Free energy of a spin-1 Heisenberg cluster of seven sites

Quantum spins a, b, c, d, e, f, g of size 1 have H = ΣJ S·S′ = a·b + a·e + a·f + b·c + b·d + b·e + c·d + d·e + f·g. With ħ and Boltzmann's constant 1, bound F = −T ln Z at T = 1.

Bounds are rounded outwards (lower ones down, upper ones up), and the gaps between them come from the printed numbers.

There are 3⁷ = 2187 states. With X = S(S + 1) = 2, the means mₙ of Hⁿ over them are m₁ = 0, m₂ = ΣJ²XX′/3 = (9×2²)/3 = 12 and, with three triangles, abe, bcd and bde, m₃ = (2/3)ΣΠ(JX) − ΣJ³XX′/6 = (2/3)(3×8) − 36/6 = 10. Exact integer traces give the next ones as 3512/9, 22550/27, 502376/27, 1700566/27.

Adding angular momenta, (a·b + a·e + b·e) ≥ −3, f·(a + g) ≥ −3, (b·c + b·d + c·d) ≥ −3 and d·e ≥ −2, so H ≥ −11. Parallel spins give the ceiling 9.

Z/2187 is the mean over the spectrum of φ(x) = exp(−x), whose derivatives alternate in sign. A Gauss, Radau or Lobatto rule replaces the spectrum by a few weighted nodes with the same first K moments. It fixes none, one or both of those two ends as nodes, and the others are the roots of an orthogonal polynomial. By Hermite's remainder it overestimates Z if it has a node at −11, and otherwise underestimates it.
K = 2: Radau gives (12/133) φ(−11) + (121/133) φ(12/11) ≈ 5402 + 0.3, so F ≥ −16.285.
   Radau gives (27/31) φ(−4/3) + (4/31) φ(9) ≈ 3.304 + 2×10⁻⁵, so F ≤ −8.885.
K = 3: Lobatto gives (369/9230) φ(−11) + 0.8732 φ(−34/87) + (709/8170) φ(9) ≈ 2394 + 1 + 1×10⁻⁵, so F ≥ −15.472.
   Gauss, from the roots of 6x² − 5x − 72, gives 0.5597 φ((5 − √1753)/12) + 0.4403 φ((5 + √1753)/12) ≈ 12.09 + 0.01, so F ≤ −10.183.
K = 4: Radau, from the roots of 6381x² − 17093x − 63726, gives 0.01433 φ(−11) + 0.6622 φ(−2.093) + 0.3235 φ(4.772) ≈ 858.0 + 5.4 + 0.003, so F ≥ −14.452.
   Radau, from the roots of 1107x² + 2289x − 9002, gives 0.3784 φ(−4.067) + 0.5793 φ(1.999) + 0.04228 φ(9) ≈ 22.09 + 0.08 + 5×10⁻⁶, so F ≤ −10.789.
K = 5: Lobatto, from the roots of 1346841x² + 566703x − 11819254, gives 0.006492 φ(−11) + 0.4845 φ(−3.180) + 0.4758 φ(2.759) + 0.03323 φ(9) ≈ 388.7 + 11.7 + 0.03 + 4×10⁻⁶, so F ≥ −13.683.
   Gauss, from the roots of x³ − 1.6394x² − 31.152x + 9.6730, gives 0.2325 φ(−4.991) + 0.6137 φ(0.3065) + 0.1538 φ(6.324) ≈ 34.20 + 0.45 + 0.0003, so F ≤ −11.235.
K = 6: Radau, from the roots of x³ − 3.8245x² − 25.299x + 31.495, gives 0.00296431 φ(−11) + 0.3293 φ(−4.135) + 0.55420 φ(1.112) + 0.11358 φ(6.847) ≈ 177.49 + 20.58 + 0.18 + 0.0001, so F ≥ −12.980.
   Radau, from the roots of x³ + 2.4728x² − 22.649x − 23.767, gives 0.1440 φ(−5.710) + 0.5570 φ(−0.9856) + 0.2763 φ(4.223) + 0.02267 φ(9) ≈ 43.47 + 1.49 + 0.004 + 3×10⁻⁶, so F ≤ −11.496.

Twenty traces took 4 s. Gaps are relative to −T ln 2187 − F, which is 4.11 at the last row's midpoint, and some odd K are skipped.
K | F ≥ | F ≤ | gap
6 | −12.980 | −11.496 | 36%
7 | −12.440 | −11.644 | 19%
8 | −12.105 | −11.727 | 9.2%
9 | −11.919 | −11.766 | 3.7%
10 | −11.844 | −11.785 | 1.4%
12 | −11.8015 | −11.7951 | 0.16%
14 | −11.79690 | −11.79637 | 0.013%
16 | −11.796523 | −11.796487 | 0.00088%
18 | −11.7964966 | −11.7964948 | 4.4×10⁻⁵%
For the lower bound at K = 6, the bond-by-bond floor −18 gives −16.846, and the floor −8.80 from a certified diagonalization gives −12.245.

The susceptibility has χT = tr M²e^(−H/T)/Z, with M = ΣSᶻ. The same rules bound that trace, on the spectrum weighted by M², and it is divided by the opposite bound on Z. The mean of M² over all states is ΣX/3 = 14/3, that of M²H is (2/9)ΣJXX′ = 8, and higher powers of H give 1948/27, 340, 242524/81, 4763564/243. With K = 12:
T | F ≥ | F ≤ | χT ≥ | χT ≤
4 | −32.141 | −32.140 | 3.124 | 3.125
2 | −17.882 | −17.881 | 2.233 | 2.234
1 | −11.802 | −11.795 | 1.33 | 1.36
1/2 | −10.08 | −9.60 | 0.26 | 2.89
1/4 | −10.47 | −8.75 | 0.0002 | no useful bound